A strict-correlation bound on the ground state of six electrons hopping on 7 sites of a honeycomb lattice

A finite lattice model has six spin-½ electrons, at most two per site. Along two unit vectors at 60°, the sites are A (4,0), B (2,1), C (3,1), D (0,2), E (1,2), F (3,2), G (1,3):

        A
     B C
  D E   F
     G

The Coulomb pair energy 36/r is rounded to w = 36, 21, 18, 14, 12, 10 at squared distances r² = 1, 3, 4, 7, 9, 12. A pair on one site has w = 110. An attraction −w to each of B and D (−110 on the site itself) gives the rounded site energies v = A −31, B −131, C −50, D −131, E −72, F −33, G −42. With n_i counting the particles on site i, the Hamiltonian is Ĥ = T + Σ v_i n_i + W, where W is the total repulsion and T hops with amplitude −t = −3 along the bonds AC, BC, BE, CF, DE, EG. E₀ is its lowest eigenvalue.

Bounds are rounded outwards (lower ones down, upper ones up). Gaps come from the printed numbers.

The pair energies are
    A   B   C   D   E   F   G
A 110  21  36  10  14  21  12
B     110  36  21  36  21  21
C         110  14  21  36  18
D             110  36  12  21
E                 110  18  36
F                     110  21
G                         110

Upper bounds. Without hopping, the best configuration (list of occupied sites) is ABDDFG, with repulsion 355 and site energy −499, so E₀ ≤ −144. A trial vector from diagonalizing 1225 states of least |S_z| gives E₀ ≤ −146.555, with ⟨n⟩ = A 0.99, B 1.01, C 0.06, D 1.98, E 0.07, F 0.95, G 0.95 (rounding makes them total 6.01). Gaps are relative to the 2.555 that hopping gains.

Lower bounds. For any potential u, Ĥ = (T + Σ (v_i + u_i) n_i) + (W − Σ u_i n_i). The first part describes free fermions, and is at least the sum of its lowest filled levels, which are rounded down here. The second is classical, and is at least its minimum over the 357 configurations.
1. Take u = 0. The filled levels sum to −2·131.369 − 2·131.046 − 2·71.997 = −668.824. The classical minimum is 321, at ABCDFG (tied with ABDEFG). So E₀ ≥ −347.824 (gap 7877%).
2. Take u = −v, which leaves bare hopping. The filled levels sum to −2·6.000 − 2·4.243 + 2·0.000 = −20.486. The classical minimum is 355 − 499 = −144, at ABDDFG. So E₀ ≥ −164.486 (gap 702%).
3. Take the mean field of the trial occupations, Σ_{j≠i} w_ij ⟨n_j⟩ + 55⟨n_i⟩, rounded and shifted: u = (0, 33, 26, 45, 48, 11, 20). The filled levels sum to −2·98.245 − 2·86.144 − 2·32.207 = −433.192. The classical minimum is 321 − 157 = 164, at ABDEFG. So E₀ ≥ −269.192 (gap 4800%).
4. Maximize over u, which is Kohn–Sham theory with the strictly correlated functional, and round: u = (0, 101, 33, 90, 56, 2, 12). The filled levels sum to −2·41.379 − 2·32.622 − 2·31.099 = −210.200. The classical minimum is 386 − 326 = 60, at ABCDDG (tied with ABDDEF, ABDDFG and ABDEFG). So E₀ ≥ −150.200 (gap 143%).

Before u is rounded, mixtures of the free ground states and of the classical minima share one density, A 1.00, B 1.00, C 0.19, D 1.98, E 0.15, F 0.81, G 0.87 (uncertified). The gap of 3.645 has two sources: the trial vector lies 3.185 above step 4's sum of levels and 0.460 above its classical minimum. Eight of the vector's likeliest configurations are
configuration | repulsion W | Σu | W − Σu above its minimum | probability
ABDDFG | 355 | 295 | 0 | 0.863
ABCDDG | 386 | 326 | 0 | 0.043
ABDDEF | 399 | 339 | 0 | 0.041
ABDEFG | 321 | 261 | 0 | 0.023
BCDDFG | 399 | 328 | 11 | 0.012
ABBDDF | 453 | 384 | 9 | 0.0067
ABBDDG | 462 | 394 | 8 | 0.0054
ABCDDE | 436 | 370 | 6 | 0.0013

Changing the hopping, with u optimized anew and each gap relative to that hopping's gain:
t | E₀ ≥, with u = 0 | E₀ ≥, best u | E₀ ≤ | gap
1 | −347.1 | −144.751 | −144.284 | 164%
2 | −347.4 | −146.90 | −145.13 | 157%
3 | −347.9 | −150.200 | −146.555 | 143%
8 | −352.9 | −175.40 | −160.81 | 87%
20 | −384.4 | −249.64 | −217.75 | 43%
80 | −749.7 | −652.94 | −595.19 | 13%